Do 4dδ and 5gπ cross in NBe¹⁰⁺?

An electron in ℝ³ has H = −½Δ − 7/r_A − 4/r_B in atomic units, with A and B fixed R apart. In ξ = (r_A+r_B)/R and η = (r_B−r_A)/R, the level 4dδ has axial angular momentum m = 2, one node in ξ and no node in η, and 5gπ has m = 1, no node in ξ and 3 nodes in η (the names are those of the united atom). Are their energies E(R) ever equal?

Bounds are rounded outwards (lower ones down, upper ones up). The column "apart by at least" and the percentage come from the printed bounds.

4dδ starts from charge 11's 4d as −121/32 + (121/120)R². At large R, 4dδ becomes A's n = 4 parabolic state with n₁ = 1, n₂ = 0, at −49/32. There it is about −49/32 − 4/R + 24/(7R²).
5gπ starts from charge 11's 5g as −121/50 − 0.06649R². 2pπ, 3dπ, 4fπ and 5gπ never cross, so at large R they end at −49/8 (n = 2 on A), −49/18 (n = 3 on A), −2 (n = 2 on B) and −49/32 (n = 4 on A), 5gπ with parabolic numbers n₁ = 0, n₂ = 2. There it is about −49/32 − 4/R − 48/(7R²).
These series put 4dδ lower at small R and 5gπ lower at large R.

With E = −2p²/R², 2r_Ar_B(H−E) is the sum of X = −∂(ξ²−1)∂ + m²/(ξ²−1) + p²(ξ²−1) − 11Rξ on ξ > 1 and Y = −∂(1−η²)∂ + m²/(1−η²) + p²(1−η²) − 3Rη on |η| < 1. 4dδ pairs X's second eigenvalue α with Y's lowest β, and 5gπ the lowest with the fourth. As α + β grows with p and vanishes at the level, a level is above a trial energy exactly when its α + β > 0 there. On Laguerre and Legendre series, X and Y are diagonal plus a sum of squares. Dropping the squares beyond a cut gives exact floors under α and β, and zeroing the coefficients beyond it gives ceilings.
At R = 1.7 and p = 2, 4dδ has α ≤ −10 and β ≤ 9, so α + β ≤ −1; 5gπ has α ≥ −21.3 and β ≥ 22.2, so α + β ≥ 0.9. So 4dδ < −2(2/1.7)² < 5gπ.
At R = 3 and p = 3.5, 4dδ has α ≥ −11 and β ≥ 13, so α + β ≥ 2; 5gπ has α ≤ −28 and β ≤ 27, so α + β ≤ −1. So 5gπ < −2(3.5/3)² < 4dδ.
Hence they cross between 1.7 and 3. At 3, cuts at N Laguerre and L Legendre terms give:
N | L | 5gπ | 4dδ | apart by at least | time
3 | 5 | [−3.29, −2.78] | [−2.53, −2.50] | 0.25 | 20 ms
3 | 7 | [−2.907, −2.872] | [−2.516, −2.509] | 0.356 | 10 ms

Bisecting [1.7, 3], with cuts that enclose each level to 1/30 of their difference before rounding:
R | 4dδ | 5gπ | lower | N, L (each the larger of the two levels')
2.5 | [−2.65, −2.64] | [−2.82, −2.81] | 5gπ | 4, 8
2 | [−2.82, −2.81] | [−2.71, −2.70] | 4dδ | 4, 7
2.2 | [−2.7401, −2.7399] | [−2.7489, −2.7485] | 5gπ | 4, 8
2.1 | [−2.776, −2.775] | [−2.726, −2.725] | 4dδ | 4, 8
2.15 | [−2.758, −2.757] | [−2.738, −2.737] | 4dδ | 4, 8
2.18 | [−2.7470, −2.7468] | [−2.7441, −2.7439] | 4dδ | 4, 9
2.19 | [−2.7435, −2.7434] | [−2.7464, −2.7463] | 5gπ | 4, 9
2.185 | [−2.7451643, −2.7451640] | [−2.7451555, −2.7451552] | 4dδ | 5, 10
A crossing lies in [2.185, 2.19], a range of 0.23%. The product RE falls as R grows, by the virial theorem, so the energy there is between 2.19×(−2.7435)/2.185 ≥ −2.750 and 2.185×(−2.7451)/2.19 ≤ −2.738, using long cuts for 4dδ's floor at 2.19 and its ceiling at 2.185.

There, uncertified, 4dδ has kinetic energy 1.99, ⟨ξ⟩ = 2.03 and ⟨η⟩ = 0.37 in its eigenfunctions of X and Y, and 5gπ has 3.25, 1.79 and −0.07, so the slopes differ by 1.26/2.19 ≈ 0.58.

Since RE falls, on a stretch [x, y] the difference 4dδ − 5gπ is at least (y × 4dδ's floor at y − x × 5gπ's ceiling at x)/y:
on [3.9, 5], (3.9×2.85 − 5×2.2)/5 ≥ 0.0230;
on [3.25, 3.9], (3.25×2.88 − 3.9×2.34)/3.9 ≥ 0.0600;
on [3, 3.25], (3×2.87 − 3.25×2.46)/3.25 ≥ 0.189.
That excludes a crossing from 3 to 5.